A two-dimensional trion with unlike holes: a moment bootstrap for the energy, and which identities to add

Particles 1, 2 and 3 move in the xy plane with masses 4, 80 and 1 and charges 1, 1 and −1, and their centre of mass is at rest. The distances of 1 and 2 from 3 are a and b, and from each other u. Throughout, ∇² stands for Σ∇ᵢ²/mᵢ and ∇f·∇g for Σ∇ᵢf·∇ᵢg/mᵢ, summed over the moving particles. E is the ground-state energy. In units with ħ = 1, in which the Coulomb energy of unit charges at unit distance is 1,
  H = −∇²/2 + V, with V = −1/a − 1/b + 1/u.
A large variational calculation gives E ≈ −2.1801 (computed), and the continuum starts at −160/81. The task is to prove a lower bound without a basis set.

The configurations are |a − b| ≤ u ≤ a + b. The cosines of the triangle's angles at 1, 2 and 3 are c₁ = (a² + u² − b²)/(2au), c₂ = (b² + u² − a²)/(2bu) and c = (a² + b² − u²)/(2ab). The lowest state is unique and has no nodes, so it is a function of a, b and u. With Δ = ∇²,
  |∇a|² = 5/4, |∇b|² = 81/80, |∇u|² = 21/80, ∇a·∇b = c, ∇a·∇u = c₁/4, ∇b·∇u = c₂/80, Δa = 5/(4a), Δb = 81/(80b), Δu = 21/(80u).

Let ψ be the lowest state, ⟨X⟩ the mean of X with weight |ψ|², and g = ∇ ln ψ. For any function f, ⟨f(H − E)⟩ = 0, which after integrating by parts reads
  ⟨f|g|²/2 + f(V − E) − Δf/4⟩ = 0.
For any vector field Y, integrating by parts gives
  ⟨Y·g + div Y/2⟩ = 0,
where div(h∇v) = ∇h·∇v + hΔv. Here Y and ∇f must stay bounded near the charges, have no jumps, and grow at most like a power, so that no boundary term is left. The bootstrap keeps a few of these identities, forgets that they come from a wave function, and allows any probability distribution of the configuration and of g that satisfies them. The bound is the lowest energy of any allowed distribution. An identity that this distribution already satisfies can't improve it alone. One that it violates may not either, if other distributions tie with it. To prove a bound, add the identities with multipliers, so that f and Y become sums, and κ multiplies the virial theorem, ⟨|g|²/2 − V′/2⟩ = 0, where V′ is the derivative of V with respect to a dilation, which multiplies each term by its degree in length. Completing the square in g gives
  ⟨f(V − E) − κV′/2 − Δf/4 + div Y/2 − |Y|²/(2(f + κ))⟩ ≤ 0, provided that f ≥ 0 and f + κ ≥ 0.
So if the function in these brackets is nowhere negative with E₀ in place of E, then (E − E₀)⟨f⟩ ≥ 0, and E ≥ E₀. “Proved” means that this was verified rigorously for all configurations by Bernstein subdivision. Proved bounds are rounded down, and the gaps and their percentages come from the bounds and E as printed. Limits are for ε → 0⁺, and a vanishing probability can still add to a mean that is large there. The distributions are rounded, so they meet even the kept identities only to within about 3% of their terms.

Each round scans a list of 29 simple identities for single additions, taking each f with its matching Y. It also looks for groups, by adding all the identities up to some degree and, if they gain, dropping the least useful in turn. It sets aside additions that gain too little, are numerically doubtful, or would bring more than 8 new identities or 20 in all. Of the rest it keeps the one with the largest estimate of ln(old gap/new gap)/(n + 1), even if another has a better bound. Here n is the number of identities added, and the gap is to the computed E. Any other additions shown are picked afterwards, and only if their bounds are worse and don't nearly tie. The tests on the distributions also come afterwards, and play no part in the choice.

Start with (1), (2) and (3):
  (1) f = 1: ⟨|g|²⟩/2 − ⟨1/a⟩ − ⟨1/b⟩ + ⟨1/u⟩ − E = 0.
  (2) Y = ∇a: ⟨∇a·g⟩ + 5⟨1/a⟩/8 = 0.
  (3) Y = ∇b: ⟨∇b·g⟩ + 81⟨1/b⟩/160 = 0.
With f = 1 and Y = 1.6∇a + 1.98∇b, E ≥ −6.8 is proved, which leaves a gap of 4.6 to the computed E.
The allowed distribution with the lowest energy is about this one (computed), which no wave function has:
  probability 1 at a = 1, b = 1/ε + 1, u = 1/ε (particle 2 far away, in line on the same side of 3), with g = −1.6∇a − 1.98∇b
  probability 7.1ε at a = 1 + ε, b = ε, u = 1 (particle 2 at 3, in line on the same side of 3), with g = −1.6∇a − 1.98∇b
  probability 5.4ε at a = ε, b = 1 + ε, u = 1 (particle 1 at 3, in line on the same side of 3), with g = −1.6∇a − 1.98∇b

Round 1. Some of the candidate identities, tested on this distribution with E = −6.8:
  (4) f = a: ⟨a|g|²⟩/2 − 5⟨1/a⟩/16 − 1 − ⟨a/b⟩ + ⟨a/u⟩ − E⟨a⟩ = 0.
    Here the left side is 6.75 − 2.00 − 1.00 − 7.10 + 0 + 6.80 ≈ 3.45.
  (5) Y = a∇a: ⟨a∇a·g⟩ + 5/4 = 0.
    Here the left side is −3.98 + 1.25 ≈ −2.73.
  (6) Y = a∇b: ⟨a∇b·g⟩ + 81⟨a/b⟩/160 + ⟨c⟩/2 = 0.
    Here the left side is −3.60 + 3.59 + 0.50 ≈ 0.49.
  (7) f = u: ⟨u|g|²⟩/2 − 21⟨1/u⟩/320 + 1 − ⟨u/a⟩ − ⟨u/b⟩ − E⟨u⟩ = 0.
    Here the left side tends to +∞.
  (8) Y = u∇b: ⟨u∇b·g⟩ + 81⟨u/b⟩/160 + ⟨c₂⟩/160 = 0.
    Here the left side tends to −∞.
  (9) Y = b∇a: ⟨b∇a·g⟩ + 5⟨b/a⟩/8 + ⟨c⟩/2 = 0.
    Here the left side tends to −∞.
  (10) Y = b∇b: ⟨b∇b·g⟩ + 81/80 = 0.
    Here the left side tends to −∞.
  (11) The virial theorem, from ⟨[H, G]⟩ = 0 for the generator G of dilations: ⟨|g|²⟩/2 − ⟨1/a⟩/2 − ⟨1/b⟩/2 + ⟨1/u⟩/2 = 0.
    Here the left side is 6.75 − 3.20 − 3.55 + 0 ≈ 0.00.
  (12) Y = ∇u: ⟨∇u·g⟩ + 21⟨1/u⟩/160 = 0.
    Here the left side is 0.375 + 0 ≈ 0.375.
  (13) f = au: ⟨au|g|²⟩/2 − 21⟨a/u⟩/320 − 5⟨u/a⟩/16 + ⟨a⟩ − ⟨au/b⟩ − ⟨u⟩ − ⟨c₁⟩/8 − E⟨au⟩ = 0.
    Here the left side tends to +∞.
  (14) Y = au∇a: ⟨au∇a·g⟩ + 5⟨u⟩/4 + ⟨ac₁⟩/8 = 0.
    Here the left side tends to −∞.
  (15) Y = au∇b: ⟨au∇b·g⟩ + 81⟨au/b⟩/160 + ⟨ac₂⟩/160 + ⟨uc⟩/2 = 0.
    Here the left side tends to −∞.
Adding identities to those kept so far would give (computed):
  (4), (5) and (6): no gain (meaning under about 1% of what is left to gain)
  (11): no gain
  (12): no gain
  (13), (14) and (15): no gain
  (4), (6), (7), (8), (9) and (10): E ≥ −3.0
Keep (4), (6), (7), (8), (9) and (10). Leaving one of them out would give, for example (computed):
  (4), (7), (8), (9) and (10) alone: E ≥ −3.4
  (4), (6), (7), (8) and (9) alone: E ≥ −4.6
With f = 1 + 1.4a + 2.3u and Y = (2.4 + 3.8b)∇a + (2 + 3a − 4b + 5u)∇b, E ≥ −3.02 is proved, which leaves a gap of 0.84.
The allowed distribution with the lowest energy is about this one (computed), which no wave function has:
  probability 0.55 at a = 0.16, b = 0.48, u = 0.48 (80° apart as seen from 3), with g = −1.81∇a − 1.27∇b
  probability 0.45 at a = 0.65, b = 0.14, u = 0.51 (in line on the same side of 3), with g = −0.951∇a − 1.93∇b
  probability 0.22ε² at a = ε², b = ε + ε², u = ε (both at 3, in line on the same side of 3), with g = −2.4∇a − 2∇b
  probability 0.2ε² at a = 1/ε², b = 1/ε² + 1/ε, u = 1/ε (both far away, in line on the same side of 3), with g = −2.71∇a + 0.71∇b
  probability 0.032ε² at a = ε + ε², b = ε², u = ε (both at 3, in line on the same side of 3), with g = −2.4∇a − 2∇b

Round 2. Some of the candidate identities, tested on this distribution with E = −3.02:
  (16) Y = u∇a: ⟨u∇a·g⟩ + 5⟨u/a⟩/8 + ⟨c₁⟩/8 = 0.
    Here the left side is −1.37 + 1.25 + 0.07 ≈ −0.05.
  (12) as above.
    Here the left side is −0.146 + 0.266 ≈ 0.120.
  (5) as above.
    Here the left side is −1.67 + 1.25 ≈ −0.42.
  (17) Y = u∇u: ⟨u∇u·g⟩ + 21/80 = 0.
    Here the left side is −0.073 + 0.263 ≈ 0.190.
  (18) Y = a∇u: ⟨a∇u·g⟩ + 21⟨a/u⟩/160 + ⟨c₁⟩/8 = 0.
    Here the left side is 0.0668 + 0.0993 + 0.0677 ≈ 0.2338.
Adding identities to those kept so far would give (computed):
  (16): no gain
  (17): E ≥ −2.81
  (18): no gain
  (5), (12), (16) and (17): E ≥ −2.46
  (12): E ≥ −2.97
Keep (5), (12), (16) and (17). Leaving one of them out would give, for example (computed):
  (5), (12) and (16) alone: E ≥ −2.72
  (12), (16) and (17) alone: E ≥ −2.68
With f = 1 + 0.4a + 3.95u and Y = (2.1 − 3a + 3.36b + 3u)∇a + (2.28 + 3.8a − 3.3b + 4.8u)∇b + (8u − 3)∇u, E ≥ −2.48 is proved, which leaves a gap of 0.30.

Round 3. Some of the candidate identities:
  (19) f = b²: ⟨b²|g|²⟩/2 − 81/80 − ⟨b²/a⟩ + ⟨b²/u⟩ − ⟨b⟩ − E⟨b²⟩ = 0.
  (20) Y = b²∇a: ⟨b²∇a·g⟩ + 5⟨b²/a⟩/8 + ⟨bc⟩ = 0.
  (21) f = b: ⟨b|g|²⟩/2 − 81⟨1/b⟩/320 − 1 − ⟨b/a⟩ + ⟨b/u⟩ − E⟨b⟩ = 0.
Adding identities to those kept so far would give (computed):
  (11), (13), (15), (18), (19) and (20): E ≥ −2.302
  (11): E ≥ −2.459
  (21): E ≥ −2.458
  (18): E ≥ −2.452
  (13), (14) and (15): E ≥ −2.433
Keep (11), (13), (15), (18), (19) and (20). Leaving one of them out would give, for example (computed):
  (13), (15), (18), (19) and (20) alone: E ≥ −2.338
  (11), (13), (15), (19) and (20) alone: E ≥ −2.325
With f = 1 + 0.45a + 4.4u + 0.94au + 2.61b², Y = (3.533 − 2.4a + 4.8b + 2.2u + 5b²)∇a + (4.01 + 3a + 0.2b + 6.4u + 2au)∇b + (−9.5 − 7a + 20u)∇u and κ = 2, E ≥ −2.307 is proved, which leaves a gap of 0.13.
One more round was tried, but did not end in a better proved bound.

With 19 identities, the gap is 2.7% of the first one, and 62% of the binding energy.